Is there a complete gap above band 1 of a square lattice with plane group p4?

An atom in the infinite continuum has H = −∇² + V with

V = −1.5 (cos x + cos y) − 3 cos x cos y − 0.8 (cos 2x + cos 2y) + [cos(2x + y) + cos(x − 2y)].

Lengths are in units of a/2π and energies of (2πħ/a)²/2m, for a square of side a. Reciprocal vectors G = (h, j) have integer entries, and |G|² = h² + j². Bound Δ = min E₂(k) − max E₁(k), over the whole Brillouin zone of the primitive cell.

Bounds are rounded outwards (lower ones down, upper ones up), and squared distances are rounded up. Percentages and bounds on Δ come from the printed numbers, unless marked “before rounding” or “by slope”.

Term by term V ≥ −(1.5×2 + 3×1 + 0.8×2 + 1×2) = −9.6, and subdividing the cell proves V ≥ v = −5.61. Treated as separate oscillators (uncertified), the wells give Δ ≈ 2.3.

well at (in units of π) | per primitive cell | V | curvatures κ | quanta √(2κ) | lowest level
(0, 0) | 1 | −5.60 | 2.70, 2.70 | 2.32, 2.32 | −3.28
(1, 1) | 1 | −3.60 | 9.70, 9.70 | 4.40, 4.40 | 0.80

Symmetry and time reversal leave 1/4 of the zone, a triangle with corners Γ = (0, 0), M = (1/2, 1/2) and M′ = (1/2, −1/2), where |k|² ≤ 1/2. Plane waves up to a cutoff give upper bounds. On the rest H(k) ≥ d(G) = (|G| − |k|max)² − 5.61. If every d exceeds −0.8, subtracting Σ V|G⟩⟨G|V/(d + 0.8) over them (Schur) gives a lower matrix, whose levels below −0.8 are lower bounds at every k. Where a coarse search puts the edges, the two matrices give:

G² up to | waves | least d | E₁ at M | E₂ at X = (1/2, 0)
2 | 9 | (√4 − 0.707)² − 5.61 ≈ −3.9 | ≤ −2.53, no lower bound | ≤ 0.30, no lower bound
5 | 21 | (√8 − 0.707)² − 5.61 ≈ −1.1 | ≤ −3.12, no lower bound | ≤ −0.70, no lower bound
13 | 45 | (√16 − 0.707)² − 5.61 ≈ 5.2 | [−3.2153, −3.2099] | [−0.916, −0.898]
29 | 97 | (√32 − 0.707)² − 5.61 ≈ 18.9 | [−3.21220, −3.21218] | [−0.90608, −0.90605]

With 97 waves, the symmetry points and corners show that Δ ≤ −0.9 + 3.22 = 2.32:

k | levels for V = 0 | E₁ | E₂
Γ | 0, 1 (×4) | [−3.22, −3.21] | [−0.89, −0.88]
X = (1/2, 0) | 1/4 (×2) | [−3.22, −3.21] | [−0.91, −0.90]
M | 1/2 (×4) | [−3.22, −3.21] | [−0.91, −0.90]

In between, use that H(k) − |k|² is affine in k. Cut the domain into six cells and freeze the lowest state of each centre. Its energy is at least E₁ and convex in k, so the corners prove E₁ ≤ −3.14:

corners | top Ritz value there
Γ, (1/4, 1/4), (1/2, 0) | −3.14, −3.18, −3.14
Γ, (1/2, 0), (1/4, −1/4) | −3.14, −3.14, −3.18
(1/4, −1/4), (1/2, −1/4), M′ | −3.17, −3.19, −3.17
(1/4, −1/4), (1/2, 0), (1/2, −1/4) | −3.17, −3.17, −3.19
(1/4, 1/4), (1/2, 1/4), (1/2, 0) | −3.17, −3.19, −3.17
(1/4, 1/4), M, (1/2, 1/4) | −3.17, −3.17, −3.19

For E₂, cut the domain afresh, and in each cell add to the lower matrix a large multiple of the projector on the centre's lowest state. That has rank one, so the least eigenvalue μ is still at most E₂. For any point c, μ − |k − c|² is concave in k, so its least value at the corners bounds the whole cell. With rounded entries this gives E₂ ≥ −1.03:

corners | μ there | c | squared distance to c | least difference
Γ, (1/4, 1/4), (1/2, 0) | −0.95, −0.93, −0.98 | (0.28, 0) | 0.08, 0.07, 0.05 | −1.03
Γ, (1/2, 0), (1/4, −1/4) | −0.95, −0.98, −0.93 | (0.28, 0) | 0.08, 0.05, 0.07 | −1.03
(1/4, −1/4), (1/2, −1/4), M′ | −0.93, −0.92, −0.94 | (0.38, −0.38) | 0.04, 0.04, 0.03 | −0.97
(1/4, −1/4), (1/2, 0), (1/2, −1/4) | −0.93, −0.93, −0.92 | (0.38, −0.12) | 0.04, 0.03, 0.04 | −0.97
(1/4, 1/4), (1/2, 1/4), (1/2, 0) | −0.93, −0.92, −0.93 | (0.38, 0.12) | 0.04, 0.04, 0.03 | −0.97
(1/4, 1/4), M, (1/2, 1/4) | −0.93, −0.94, −0.92 | (0.38, 0.38) | 0.04, 0.03, 0.04 | −0.97

Conversely, E₁ ≥ −3.21220 at M and E₂ ≤ −0.90605 at X = (1/2, 0), so Δ ≤ 2.30615. The slack is the distance to that, as a share of its size. Now bisect the worst cell repeatedly, each half keeping its parent's bound if that is better. Here the corner values and distances aren't rounded. For comparison, the last column uses only that √(E + 5.61) has slope at most 1 in k, with at least as many cells.

cells | max E₁ ≤ | min E₂ ≥ | Δ ≥ | slack | time | Δ ≥, by slope
1 + 1 | −2.93 | −1.40 | 1.53 | 34% | 11 ms | −1.61
6 + 6 | −3.14 | −1.03 | 2.11 | 8.5% | 71 ms | 0.35
24 + 24 | −3.195 | −0.927 | 2.268 | 1.7% | 0.3 s | 1.33
100 + 100 | −3.2085 | −0.9075 | 2.3010 | 0.22% | 1.2 s | 1.82
400 + 400 | −3.21172 | −0.90608 | 2.30564 | 0.022% | 5.2 s | 2.06

So 2.30564 ≤ Δ ≤ 2.30615, and the gap is complete. Before rounding, the cutoff's uncertainty in the two levels behind the upper bound makes up 6.2% of this interval. The cells that could still hold the edges are too spread out to locate them. The oscillator estimate is about 1.0 times the gap.

The same proof at other depths gives:

V scaled by | max E₁ | min E₂ | Δ
0.25 | [−0.22, −0.21] | [0.35, 0.36] | [0.56, 0.58]
0.5 | [−1.13, −1.11] | [0.23, 0.24] | [1.34, 1.37]
0.75 | [−2.14, −2.13] | [−0.23, −0.21] | [1.90, 1.93]
1 | [−3.21220, −3.21172] | [−0.90608, −0.90605] | [2.30564, 2.30615]